Order of two Bloch levels at Γ in a square lattice with plane group p4gm

A particle in the infinite continuum has H = −∇² + V, with

V = −0.8 C₁ − 0.3 C₂
C₁ = cos x cos y
C₂ = sin 4x sin y − sin x sin 4y

Lengths are in units of a/2π and energies of (2πħ/a)²/2m, for a square of side a. Reciprocal vectors G = (h, j) have integer entries, and |G|² = h² + j².

At Bloch vector k = (0, 0), sector A is odd under (x, y) → (−y + π, −x + π) and (−x + π, y + π). Sector B is even under (−x + π, y + π), and odd under (x + π, −y + π). Bound their lowest levels, E_A and E_B, and Δ = E_B − E_A.

Bounds and percentage ranges are rounded outwards (lower limits down, upper ones up), and each term in a sum's upper bound is rounded up. Percentages and bounds on Δ come from the printed numbers.

Term by term V ≥ −(0.8×1 + 0.3×2) = −1.4, and subdividing the cell proves V ≥ v = −0.801.

Sector A has symmetrized waves of kinetic energy 1, 5, 9, …, of which five are needed.

function | kinetic energy t | mean square
f₁ = cos x + cos y | 1 | 1
f₂ = cos 2x cos y + cos x cos 2y | 5 | 1/2
f₃ = sin 3x sin y − sin x sin 3y | 10 | 1/2
f₄ = sin 4x sin 2y − sin 2x sin 4y | 20 | 1/2
f₅ = sin 5x sin y − sin x sin 5y | 26 | 1/2

C₁f₁ = (1/2) f₁ + (1/2) f₂
C₂f₁ = (1/2) f₃ + (1/2) f₄ + (1/2) f₅
Vf₁ = −0.4 f₁ − 0.4 f₂ − 0.15 f₃ − 0.15 f₄ − 0.15 f₅

So f₁ has energy θ = 1 − 0.4 = 0.6, and squared couplings (after normalization) w₂ = 0.4²/2 = 0.08, w₃ = 0.15²/2 = 0.01125, w₄ = 0.15²/2 = 0.01125 and w₅ = 0.15²/2 = 0.01125. Orthogonal to f₁, H ≥ t + v ≥ 5 − 0.801 = 4.199. By the Schur complement, any E below 4.199 with Σ w/(t + v − E) ≤ θ − E is a lower bound. At E = 0.575 the sum is 0.08/3.624 + 0.01125/8.624 + 0.01125/18.624 + 0.01125/24.624 ≤ 0.0221 + 0.0014 + 0.0007 + 0.0005 = 0.0247, and θ − E = 0.025, so E_A ≥ 0.575. Temple's inequality, with variance Σw = 0.11375 and the second level at least 4.199, gives 0.6 − 0.11375/3.599 ≥ 0.568. V averages −0.2 in f₂, so f₁ + u f₂ has energy (0.6 − 0.4 u + 2.4 u²)/(1 + 0.5 u²), and u = 0.095 gives E_A ≤ 0.582.

Sector B starts at t = 1, 2, 4, …, of which six are needed.

function | t | mean square
g₁ = sin x | 1 | 1/2
g₂ = sin 2x cos y | 5 | 1/4
g₃ = cos 3x sin y | 10 | 1/4
g₄ = sin 4y | 16 | 1/2
g₅ = cos 2x sin 4y | 20 | 1/4
g₆ = cos 5x sin y | 26 | 1/4

C₁g₁ = (1/2) g₂
C₂g₁ = (1/2) g₃ − (1/2) g₄ + (1/2) g₅ − (1/2) g₆
Vg₁ = −0.4 g₂ − 0.15 g₃ + 0.15 g₄ − 0.15 g₅ + 0.15 g₆

Here θ = 1, and w₂ = 0.4²/2 = 0.08, w₃ = 0.15²/2 = 0.01125, w₄ = 0.15² = 0.0225, w₅ = 0.15²/2 = 0.01125 and w₆ = 0.15²/2 = 0.01125. E must stay below 2 − 0.801 = 1.199. At E = 0.971 the sum is 0.08/3.228 + 0.01125/8.228 + 0.0225/14.228 + 0.01125/18.228 + 0.01125/24.228 ≤ 0.0248 + 0.0014 + 0.0016 + 0.0007 + 0.0005 = 0.0290, and θ − E = 0.029, so E_B ≥ 0.971. Temple's inequality, with variance Σw = 0.13625, gives 1 − 0.13625/0.199 ≥ 0.315. V averages 0 in g₂, so g₁ + u g₂ has energy (1 − 0.4 u + 2.5 u²)/(1 + 0.5 u²), and u = 0.1 gives E_B ≤ 0.981.

So far 0.389 ≤ Δ ≤ 0.406, which already puts A lower. Now let P project on a sector's n functions of least kinetic energy, listed above or not. Ritz's upper bound ignores the rest. Schur's lower bound keeps the couplings to them, but lowers V to −0.801 among them. Aronszajn's lowers W = V + 0.801 ≥ 0 to WP(PWP)⁻¹PW, and also bounds the second level, which Temple's inequality needs.

sector | n | Ritz (upper) | Schur | Aronszajn | Temple | (upper − best lower)/splitting | time
A | 1 | 0.600 | 0.575 | 0.576 | 0.570 | 6.0% | 3 ms
A | 3 | 0.5810 | 0.5787 | 0.5788 | 0.5734 | 0.55% | 3 ms
A | 7 | 0.57931 | 0.57888 | 0.57888 | 0.57682 | 0.11% | 3 ms
A | 16 | 0.57889609 | 0.57889602 | 0.57889602 | 0.57889533 | 1.8×10⁻⁵% | 3 ms
B | 1 | 1.000 | 0.971 | 0.972 | 0.315 | 7.0% | 3 ms
B | 3 | 1.000 | 0.971 | 0.972 | 0.856 | 7.0% | 3 ms
B | 7 | 0.9800 | 0.9759 | 0.9759 | 0.9220 | 1.0% | 3 ms
B | 17 | 0.97666 | 0.97619 | 0.97619 | 0.96508 | 0.12% | 4 ms
B | 40 | 0.97620668 | 0.97620661 | 0.97620661 | 0.97620265 | 1.8×10⁻⁵% | 6 ms

Hence 0.39731052 ≤ Δ ≤ 0.39731066, and A is lower. Among all the levels at this k (uncertified), E_A is band 2 and E_B is shared by bands 3 and 4.

First-order perturbation theory gives Δ = 0.4. Second order gives 0.6 − 0.08/4 − 0.01125/9 − 0.01125/19 − 0.01125/25 ≈ 0.5777079 for A, which is provably too low, by about 0.30% of |Δ|. For B it gives 1 − 0.08/4 − 0.01125/9 − 0.0225/15 − 0.01125/19 − 0.01125/25 ≈ 0.9762079, which is provably too high, by 0.00030% to 0.00033% of |Δ|.

Against E_B ≈ 0.976207, at n = 7 the Ritz value, 0.979996, is 0.003789 too high and the Schur bound, 0.975965, is 0.000242 too low. The omitted part of the state has mean kinetic energy 14 and mean potential −0.02 (uncertified), where the bound assumes −0.801. Giving every omitted function the least of their kinetic energies, 10, makes the Schur bound 0.973164, which multiplies its error by 13. Using the floor −1.4 instead makes the Schur bound 0.975755, which multiplies its error by 1.9.